Finite-size gap criteria for a 4-state chain with a matrix-product ground state

On an infinite chain with the states |0⟩, |1⟩, |2⟩, |3⟩, Ω has amplitudes ⋯A(s₁)A(s₂)⋯, where
A(0) = [[1,2], [0,2]]
A(1) = [[1,2], [1,1]]
A(2) = [[0,2], [1,1]]
A(3) = [[1,1], [1,1]]
In H = Σhᵢ, each h projects 2 adjacent sites on the kernel of their density matrix in Ω. Bound the bulk gap Δ.

All bounds are rounded outwards (lower ones down, upper ones up). The percentage width comes from the printed bounds, as does the percentage after “at least”, which is rounded down.

The entries of A(s₁)A(s₂) give the 2-site states that occur in Ω:
(1,1): |00⟩ + 3|01⟩ + 2|02⟩ + 3|03⟩ + |10⟩ + 3|11⟩ + 2|12⟩ + 3|13⟩ + 2|21⟩ + 2|22⟩ + 2|23⟩ + |30⟩ + 2|31⟩ + |32⟩ + 2|33⟩
(1,2): 6|00⟩ + 4|01⟩ + 4|02⟩ + 3|03⟩ + 6|10⟩ + 4|11⟩ + 4|12⟩ + 3|13⟩ + 4|20⟩ + 2|21⟩ + 2|22⟩ + 2|23⟩ + 4|30⟩ + 3|31⟩ + 3|32⟩ + 2|33⟩
(2,1): 2|01⟩ + 2|02⟩ + 2|03⟩ + |10⟩ + 2|11⟩ + |12⟩ + 2|13⟩ + |20⟩ + 2|21⟩ + |22⟩ + 2|23⟩ + |30⟩ + 2|31⟩ + |32⟩ + 2|33⟩
(2,2): 4|00⟩ + 2|01⟩ + 2|02⟩ + 2|03⟩ + 4|10⟩ + 3|11⟩ + 3|12⟩ + 2|13⟩ + 4|20⟩ + 3|21⟩ + 3|22⟩ + 2|23⟩ + 4|30⟩ + 3|31⟩ + 3|32⟩ + 2|33⟩
They span 4 of 16 dimensions. Products of length 1 span all 2×2 matrices and 2 sites have exactly 4 zero-energy states. So on any longer stretch those differ only by their end indices, and Ω is the infinite chain's only one. The range of h is the orthogonal complement, spanned by these vectors:
|03⟩ − |13⟩
|23⟩ − |33⟩
|00⟩ − |10⟩ + |21⟩ − |22⟩
|01⟩ − |10⟩ + |20⟩ − |23⟩
|01⟩ − |11⟩ + |21⟩ − |23⟩
|02⟩ − |10⟩ − |23⟩ + |30⟩
|03⟩ − |11⟩ + |30⟩ − |32⟩
|10⟩ − |12⟩ + |22⟩ − |30⟩
|11⟩ − |13⟩ + |23⟩ − |31⟩
|12⟩ − |13⟩ + |23⟩ − |32⟩
|00⟩ − |03⟩ − |12⟩ − |20⟩ + |23⟩ + |31⟩
|00⟩ − |10⟩ − |11⟩ − |21⟩ + 2|23⟩ − |31⟩ + |32⟩ + |33⟩

H² is H plus anticommutators, and only those of overlapping terms can be negative. Projectors obey {h₁,h₂} ≥ −c(h₁ + h₂), where c² is the largest eigenvalue x < 1 of h₁h₂. Its distinct blocks with such an x above 0:
On the 64 states connected to |000⟩ h₁ and h₂ have ranks 48 and 48; x = 0.747
So c ≤ 0.865: H² ≥ (1 − 2c)H has coefficient −0.73 and fails.

Finite-size criteria. Let εₘ be the least nonzero level of m consecutive terms. Here ε₄ ≥ 0.2061, so for weights wⱼ the translates of (Σwⱼhⱼ)² sum to at least ε₄(Σwⱼ)²H/4, by Cauchy–Schwarz. That sum counts the products of terms n apart with weight qₙ = Σwⱼwⱼ₊ₙ. Compared with q₁H², it lacks only products of commuting terms, which are ≥ 0, and h² = h bounds its excess.
Knabe's flat weights: w = (1, 1, 1, 1), q = (4, 3, 2, 1), so 3H² + H ≥ (4²/4)·0.2061H, which is empty unless ε₄ > 1/4.
Gosset and Mozgunov's j(m + 1 − j): w = (2, 3, 3, 2), q = (26, 21, 12, 4), so 21H² + 5H ≥ (10²/4)·0.2061H, and Δ ≥ 0.00726.

The transfer map E(X) = ΣA(s)XA(s)ᵀ is [[3,5,5,13], [2,4,5,9], [2,5,4,9], [3,3,3,7]] on X₁₁,X₁₂,X₂₁,X₂₂. From (x + 1)(x − 19)(x² − 2) = 0 its top eigenvalue is λ = 19, with left eigenvector L = [[6,9], [9,20]] and right R = [[22,17], [17,14]]. The next in modulus is 1.414, so the correlation length is 0.385.

One site has density matrix [[3616,3835,3193,3313], [3835,4094,3407,3545], [3193,3407,2852,2960], [3313,3545,2960,3080]]/13642. A single mode Σₓe^(ikx)(Oₓ − ⟨O⟩)Ω is orthogonal to Ω, so Δ is at most its energy f/S, where f and S are the Fourier sums over all x of ⟨O₀†HOₓ⟩ and of the connected Cₓ = ⟨O₀†Oₓ⟩. Cₓ and S come from unrounded values. The 9 best distinct bounds from the |s⟩⟨t|, with k the best multiple of π/2 or π/3 for each O:
O | ⟨O⟩ | C₀, C₁, C₂ | f | k | S | Δ ≤
|0⟩⟨0| | 0.265 | 0.195, −0.00802, 0.000785 | 0.145 − 0.0000487 cos k | π | 0.213 | 0.681
|0⟩⟨1| | 0.281 | 0.221, −0.000770, 0.0000556 | 0.162 + 0.00408 cos k | π | 0.223 | 0.709
|0⟩⟨2| | 0.234 | 0.154, 0.00371, −0.000225 | 0.1107 + 0.009454 cos k | π | 0.1464 | 0.692
|0⟩⟨3| | 0.243 | 0.167, 0.00580, −0.000263 | 0.1199 + 0.009740 cos k | π | 0.1546 | 0.713
|2⟩⟨0| | 0.234 | 0.210, 0.00371, −0.000225 | 0.3116 + 0.0008437 cos k | 0 | 0.2173 | 1.44
|3⟩⟨0| | 0.243 | 0.206, 0.00580, −0.000263 | 0.302 + 0.0212 cos k | π | 0.194 | 1.45
|3⟩⟨1| | 0.260 | 0.233, 0.000425, 0.0000435 | 0.341 + 0.0155 cos k | π | 0.232 | 1.41
|3⟩⟨2| | 0.217 | 0.162, −0.00226, 0.000216 | 0.237 + 0.00702 cos k | π | 0.167 | 1.38
|3⟩⟨3| | 0.226 | 0.175, −0.00344, 0.000310 | 0.2559 + 0.006397 cos k | π | 0.1823 | 1.37
Optimizing a plane wave of one tensor B that replaces the A's on 1, 2, 3, 4 sites (12, 48, 192, 768 parameters, 3 s) gives Δ ≤ 0.398, 0.397, 0.397, 0.397 at k = π.

The lower bounds from each length follow, except Knabe's, which is never positive. A semidefinite program also finds a γ for which H² − γH splits into positive m-term pieces and positive distant products, so Δ ≥ γ.
m | largest matrix | εₘ ≥ | Gosset–Mozgunov | unknowns in the program | γ | seconds
2 | 64 | 0.1359 | none | 78 | none | 0.04
3 | 256 | 0.1516 | none | 1830 | 0.291 | 4
4 | 1024 | 0.2061 | 0.00726 | – | not run | 1

So 0.291 ≤ Δ ≤ 0.397, a width of 27% of the upper bound. The level ε₄ ≤ 0.2062, with 16, 40, 33, 11% of its energy on successive terms, lies at least 29% below Δ: the ends put it inside the bulk gap.

Multiplying A(2) by t and rebuilding h gives these brackets, from γ on 3 terms and B on 3 sites:
t | correlation length | Δ
1/3 | 0.334 | 0.198 to 0.199
1/2 | 0.292 | 0.264 to 0.265
1 | 0.385 | 0.291 to 0.397
2 | 0.703 | 0.0163 to 0.236
3 | 0.934 | 0 to 0.106
So t = 1 has a larger gap than t = 1/2, despite its longer correlation length.